Is there a gap in a qubit chain with the moves 001 ↔ 010 and 011 ↔ 101?

Each site of an infinite chain has the states |0⟩, |1⟩, and H = Σhᵢ, where hᵢ acts on 3 consecutive sites as P₁ + P₂ + 2P₃, with orthogonal projectors on
P₁: 2|001⟩ + 3|010⟩
P₂: 2|011⟩ − |101⟩
P₃: the span of |000⟩, |100⟩
Bound Δ, the infimum of the positive spectrum over all finite defects and domain walls between zero-energy states.

All bounds are rounded outwards (lower ones down, upper ones up). The percentage after “at least” comes from the printed bounds, and is rounded down.

The moves conserve the count N(1). Up to period 3, the repeating pattern on which no term acts is 1.

Upper bounds. H maps a finite defect in such patterns only to other shapes and positions of it, and any positive level among these is at least Δ (z is the Bloch phase per step, tried at ±1). A search of hundreds of defects for low levels gave this example:
- …111 0 111… only hops, in steps of 1. On it 5H = 5 − 2z − 2z⁻¹. At z = 1 this is 1/5.

On 4 sites, h₁+h₂ splits the strings on which it acts into connected classes:
0000 (and 1 more with this spectrum): 4
0001 0010 0100: [[30,6,0], [6,13,6], [0,6,35]]/13, characteristic polynomial 169x³ − 1014x² + 1823x − 870, eigenvalues 0.753, 2.41, 2.84
0011 0101: [[72,4], [4,58]]/65, characteristic polynomial 65x² − 130x + 64, eigenvalues (65 − √65)/65, (65 + √65)/65
0110 1001 1010: [[52,0,−26], [0,150,30], [−26,30,58]]/65, characteristic polynomial 65x³ − 260x² + 276x − 72, eigenvalues 0.390, 1.16, 2.45
0111 1011 1101: [[4,−2,0], [−2,5,−2], [0,−2,1]]/5, eigenvalues 0, 3/5, 7/5
1100: 2

On 5 sites, h₁+h₂+h₃ has these classes:
00000 (and 1 more with this spectrum): 6
00001 00010 00100 01000: [[56,6,0,0], [6,39,6,0], [0,6,39,6], [0,0,6,61]]/13, characteristic polynomial 169x⁴ − 2535x³ + 13955x² − 33321x + 29052, eigenvalues 2.43, 3.28, 4.46, 4.82
00011 00101 00110 01001 01010: [[202,4,0,0,0], [4,78,0,30,0], [0,0,72,0,4], [0,30,0,195,30], [0,0,4,30,103]]/65, eigenvalues 1.05, 1.10, 1.50, 3.11, …
00111 01011 01101 10011 10101: [[72,4,0,0,0], [4,110,−26,0,0], [0,−26,65,0,−26], [0,0,0,202,4], [0,0,−26,4,71]]/65, eigenvalues 0.558, 1.10, 1.31, 1.92, …
01100 10001 10010 10100: [[182,0,0,−26], [0,280,30,0], [0,30,195,30], [−26,0,30,188]]/65, eigenvalues 2.26, 2.82, 3.45, 4.47
01110 10110 11001 11010: [[52,−26,0,0], [−26,65,0,−26], [0,0,150,30], [0,−26,30,58]]/65, characteristic polynomial 325x⁴ − 1625x³ + 2628x² − 1584x + 288, eigenvalues 0.321, 0.777, 1.45, 2.46
01111 10111 11011 11101: [[4,−2,0,0], [−2,5,−2,0], [0,−2,5,−2], [0,0,−2,1]]/5, characteristic polynomial x(x − 1)(25x² − 50x + 17), eigenvalues 0, (5 − 2√2)/5, 1, (5 + 2√2)/5
11000: 4
11100: 2

Lower bounds. Let εₘ be the least nonzero level of m consecutive terms with open ends. Terms more than 2 apart commute, so their products are ≥ 0, and ‖h‖ ≤ 2. Squaring the block and adding its translates, as Knabe did, then gives Δ ≥ (mεₘ − 2² × 2)/(m − 2), which no length below makes positive. A semidefinite program also finds a γ for which H² − γH splits into positive m-term pieces and positive distant products, so Δ ≥ γ.
m | largest matrix | εₘ ≥ | in the class of | unknowns in the program | γ | seconds
3 | 5 | 0.3210 | 01110 | 21 | 0.199999 | 0.06
4 | 9 | 0.2851 | 011110 | – | not run | 0.01
5 | 14 | 0.2636 | 0111110 | – | not run | 0.02
6 | 28 | 0.2496 | 01111110 | – | not run | 0.03
7 | 48 | 0.2398 | 011111110 | – | not run | 0.05
8 | 90 | 0.2327 | 0111111110 | – | not run | 0.1
9 | 165 | 0.2274 | 01111111110 | – | not run | 0.2

A short certificate, checked exactly, is M = (5/7){h₁,h₂} + (2/7){h₂,h₃} + {h₁,h₃} + ΣᵢΣ_P aᵢ(P) g(P) Pᵢ ≥ 0, where h = Σg(P) P:
projector | g | a₁, a₂, a₃ | g − Σa
P₁ | 1 | 0, 3/5, 1/5 | 1/5
P₂ | 1 | 2/7, 2/5, 4/35 | 1/5
P₃ | 2 | −1/2, 3/2, 4/5 | 1/5
The anticommutators have total weight 1 at each distance up to 2, as in H², and farther terms commute and have products ≥ 0. So the translates of M add up to at most H² − (1/5)H, and Δ ≥ 1/5. On each class of connected states on which a term acts, M is
00000 (and 1 more with this spectrum): 98/5
00001 00010 00100 01000: [[55354,13266,360,0], [13266,18296,8238,900], [360,8238,25681,16170], [0,900,16170,68809]]/5915, eigenvalues 1.57, 4.17, 10.1, 12.6
00011 00101 00110 01001 01010: eigenvalues 0.384, 0.600, 0.990, 3.39, …
00111 01011 01101 10011 10101: [[928,368,−316,0,0], [368,2968,−1514,0,364], [−316,−1514,1300,64,−1074], [0,0,64,7713,214], [0,364,−1074,214,1699]]/2275, eigenvalues 0.00586, 0.381, 0.776, 1.86, …
01100 10001 10010 10100: [[29744,0,−780,−11310], [0,55354,13266,360], [−780,13266,18296,8028], [−11310,360,8028,22841]]/5915, eigenvalues 1.37, 3.25, 6.60, 10.1
01110 10110 11001 11010: [[520,−780,0,260], [−780,1378,−120,−674], [0,−120,7765,870], [260,−674,870,677]]/2275, eigenvalues 0.00669, 0.135, 0.941, 3.46
01111 10111 11011 11101: [[40,−60,20,0], [−60,106,−54,8], [20,−54,46,−12], [0,8,−12,4]]/175, characteristic polynomial x²(1225x² − 1372x + 184), eigenvalues 0 (×2), 0.156, 0.964
11000: 241/35
11100: 8/5

The certificate meets the defect's level, so Δ = 1/5 exactly. The level ε₉ exceeds Δ by at least 13%.